Anticommuting sets for eight Majorana fermions with five couplings

The γᵢ are Hermitian, with γᵢγⱼ + γⱼγᵢ = 2δᵢⱼ, and act on 16 states, of both fermion parities. A string is a Hermitian product such as iγ₁γ₂, and squares to 1. Enclose the lowest eigenvalue E₀ of
  (a) H = −iγ₂γ₃ − γ₁γ₂γ₄γ₇ − γ₁γ₃γ₅γ₇ + γ₂γ₆γ₇γ₈ − γ₃γ₄γ₇γ₈
  (b) H = −2iγ₂γ₃ − γ₁γ₂γ₄γ₇ − 2γ₁γ₃γ₅γ₇ + 2γ₂γ₆γ₇γ₈ + 2γ₃γ₄γ₇γ₈
  (c) H = 2iγ₂γ₃ + 4γ₁γ₂γ₄γ₇ + γ₁γ₃γ₅γ₇ + 2γ₂γ₆γ₇γ₈ − 4γ₃γ₄γ₇γ₈

Bounds are rounded outwards (lower ones down, upper ones up). Percentages come from the rounded numbers as printed.

(a) Giving each term its own lowest eigenvalue, E₀ ≥ −5. These terms anticommute:
  iγ₂γ₃ with γ₁γ₂γ₄γ₇, γ₁γ₃γ₅γ₇, γ₂γ₆γ₇γ₈, γ₃γ₄γ₇γ₈
  γ₁γ₃γ₅γ₇ with γ₂γ₆γ₇γ₈
A sum Σ aP of mutually anticommuting strings squares to Σ a², so it is at least −√(Σ a²). Splitting the terms into such groups,
  −iγ₂γ₃ − γ₁γ₃γ₅γ₇ + γ₂γ₆γ₇γ₈ ≥ −√(1 + 1 + 1) = −√3
  −γ₁γ₂γ₄γ₇ − γ₃γ₄γ₇γ₈ ≥ −2 (term by term)
and E₀ ≥ −2 − √3 ≥ −3.7321.

Putting a = ⟨P⟩ gives Σ⟨P⟩² ≤ 1 on any such set. These inequalities can be added with weights, even where the sets overlap. The weighted sets
  2 × {iγ₂γ₃, γ₁γ₂γ₄γ₇}
  2 × {iγ₂γ₃, γ₃γ₄γ₇γ₈}
  3 × {iγ₂γ₃, γ₁γ₃γ₅γ₇, γ₂γ₆γ₇γ₈}
add up to 7⟨iγ₂γ₃⟩² + 2⟨γ₁γ₂γ₄γ₇⟩² + 3⟨γ₁γ₃γ₅γ₇⟩² + 3⟨γ₂γ₆γ₇γ₈⟩² + 2⟨γ₃γ₄γ₇γ₈⟩² ≤ 7. By Cauchy–Schwarz, with each squared coupling divided by its coefficient in that sum,
  ⟨H⟩² ≤ 7·(1/7 + 1/2 + 1/3 + 1/3 + 1/2) = 38/3,
so E₀ ≥ −3.5591.

For an upper bound, start from the uniform mixture with γ₁γ₂γ₄γ₇ = γ₁γ₃γ₅γ₇ = γ₃γ₄γ₇γ₈ = 1. With c = cos θ and s = sin θ, U = exp(iθG/2) has U†PU = cP + i·sPG if P anticommutes with G. Apply U in turn for
  G = iγ₁γ₂γ₃γ₅γ₆γ₈, c₁ = 21/29, s₁ = −20/29
  G = γ₂γ₄γ₇γ₈, c₂ = 24/25, s₂ = 7/25
Only products of the fixed strings have nonzero means in the starting state, so ⟨iγ₂γ₃⟩ = s₂ = 7/25, ⟨γ₁γ₂γ₄γ₇⟩ = ⟨γ₃γ₄γ₇γ₈⟩ = c₂ = 24/25, ⟨γ₁γ₃γ₅γ₇⟩ = c₁c₂ = 504/725, ⟨γ₂γ₆γ₇γ₈⟩ = s₁c₂ = −96/145. This gives ⟨H⟩ = −7/25 − 24/25 − 504/725 − 96/145 − 24/25 = −2579/725 ≤ −3.5572.

Hence −3.5591 ≤ E₀ ≤ −3.5572, a gap of 0.053% of the trial energy's depth below the spectrum's mean (at 0). Numerically (uncertified) E₀ ≈ −3.55765, so the lower bound has 76% of the slack.

(b) Term by term, E₀ ≥ −9. Grouping the terms,
  −2iγ₂γ₃ − 2γ₁γ₃γ₅γ₇ + 2γ₂γ₆γ₇γ₈ ≥ −√(4 + 4 + 4) = −2√3
  −γ₁γ₂γ₄γ₇ + 2γ₃γ₄γ₇γ₈ ≥ −3 (term by term)
and E₀ ≥ −3 − 2√3 ≥ −6.4642.

The weighted sets
  1 × {iγ₂γ₃, γ₁γ₂γ₄γ₇}
  2 × {iγ₂γ₃, γ₃γ₄γ₇γ₈}
  3 × {iγ₂γ₃, γ₁γ₃γ₅γ₇, γ₂γ₆γ₇γ₈}
add up to 6⟨iγ₂γ₃⟩² + ⟨γ₁γ₂γ₄γ₇⟩² + 3⟨γ₁γ₃γ₅γ₇⟩² + 3⟨γ₂γ₆γ₇γ₈⟩² + 2⟨γ₃γ₄γ₇γ₈⟩² ≤ 6. By Cauchy–Schwarz,
  ⟨H⟩² ≤ 6·(4/6 + 1 + 4/3 + 4/3 + 4/2) = 38,
so E₀ ≥ −√38 ≥ −6.1645.

For an upper bound, start from the uniform mixture with γ₁γ₂γ₄γ₇ = γ₁γ₃γ₅γ₇ = 1, γ₃γ₄γ₇γ₈ = −1. Apply U in turn for
  G = iγ₁γ₂γ₃γ₅γ₆γ₈, c₁ = 21/29, s₁ = −20/29
  G = γ₂γ₄γ₇γ₈, c₂ = 24/25, s₂ = −7/25
Then ⟨iγ₂γ₃⟩ = −s₂ = 7/25, ⟨γ₁γ₂γ₄γ₇⟩ = c₂ = 24/25, ⟨γ₁γ₃γ₅γ₇⟩ = c₁c₂ = 504/725, ⟨γ₂γ₆γ₇γ₈⟩ = s₁c₂ = −96/145, ⟨γ₃γ₄γ₇γ₈⟩ = −c₂ = −24/25. This gives ⟨H⟩ = −2·(7/25) − 24/25 − 2·(504/725) + 2·(−96/145) + 2·(−24/25) = −4462/725 ≤ −6.1544.

Hence −6.1645 ≤ E₀ ≤ −6.1544, a gap of 0.16% of the trial energy's depth below the spectrum's mean (at 0). Numerically E₀ ≈ −6.16203, so the upper bound has 76% of the slack.

(c) Term by term, E₀ ≥ −13. Grouping the terms,
  2iγ₂γ₃ + 4γ₁γ₂γ₄γ₇ ≥ −√(4 + 16) = −2√5
  γ₁γ₃γ₅γ₇ + 2γ₂γ₆γ₇γ₈ ≥ −√(1 + 4) = −√5
  −4γ₃γ₄γ₇γ₈ ≥ −4
and E₀ ≥ −4 − 3√5 ≥ −10.7083.

The weighted sets
  2 × {iγ₂γ₃, γ₁γ₂γ₄γ₇}
  2 × {iγ₂γ₃, γ₃γ₄γ₇γ₈}
  1 × {iγ₂γ₃, γ₁γ₃γ₅γ₇, γ₂γ₆γ₇γ₈}
add up to 5⟨iγ₂γ₃⟩² + 2⟨γ₁γ₂γ₄γ₇⟩² + ⟨γ₁γ₃γ₅γ₇⟩² + ⟨γ₂γ₆γ₇γ₈⟩² + 2⟨γ₃γ₄γ₇γ₈⟩² ≤ 5. By Cauchy–Schwarz,
  ⟨H⟩² ≤ 5·(4/5 + 16/2 + 1 + 4 + 16/2) = 109,
so E₀ ≥ −√109 ≥ −10.4404.

For an upper bound, start from the uniform mixture with γ₁γ₂γ₄γ₇ = γ₂γ₆γ₇γ₈ = −1, γ₃γ₄γ₇γ₈ = 1. Apply U in turn for
  G = iγ₁γ₂γ₃γ₅γ₆γ₈, c₁ = 15/17, s₁ = −8/17
  G = γ₂γ₄γ₇γ₈, c₂ = 40/41, s₂ = −9/41
Then ⟨iγ₂γ₃⟩ = s₂ = −9/41, ⟨γ₁γ₂γ₄γ₇⟩ = −c₂ = −40/41, ⟨γ₁γ₃γ₅γ₇⟩ = s₁c₂ = −320/697, ⟨γ₂γ₆γ₇γ₈⟩ = −c₁c₂ = −600/697, ⟨γ₃γ₄γ₇γ₈⟩ = c₂ = 40/41. This gives ⟨H⟩ = 2·(−9/41) + 4·(−40/41) − 320/697 + 2·(−600/697) − 4·(40/41) = −7266/697 ≤ −10.4246.

Hence −10.4404 ≤ E₀ ≤ −10.4246, a gap of 0.15% of the trial energy's depth below the spectrum's mean (at 0). Numerically E₀ ≈ −10.4296, so the lower bound has 68% of the slack.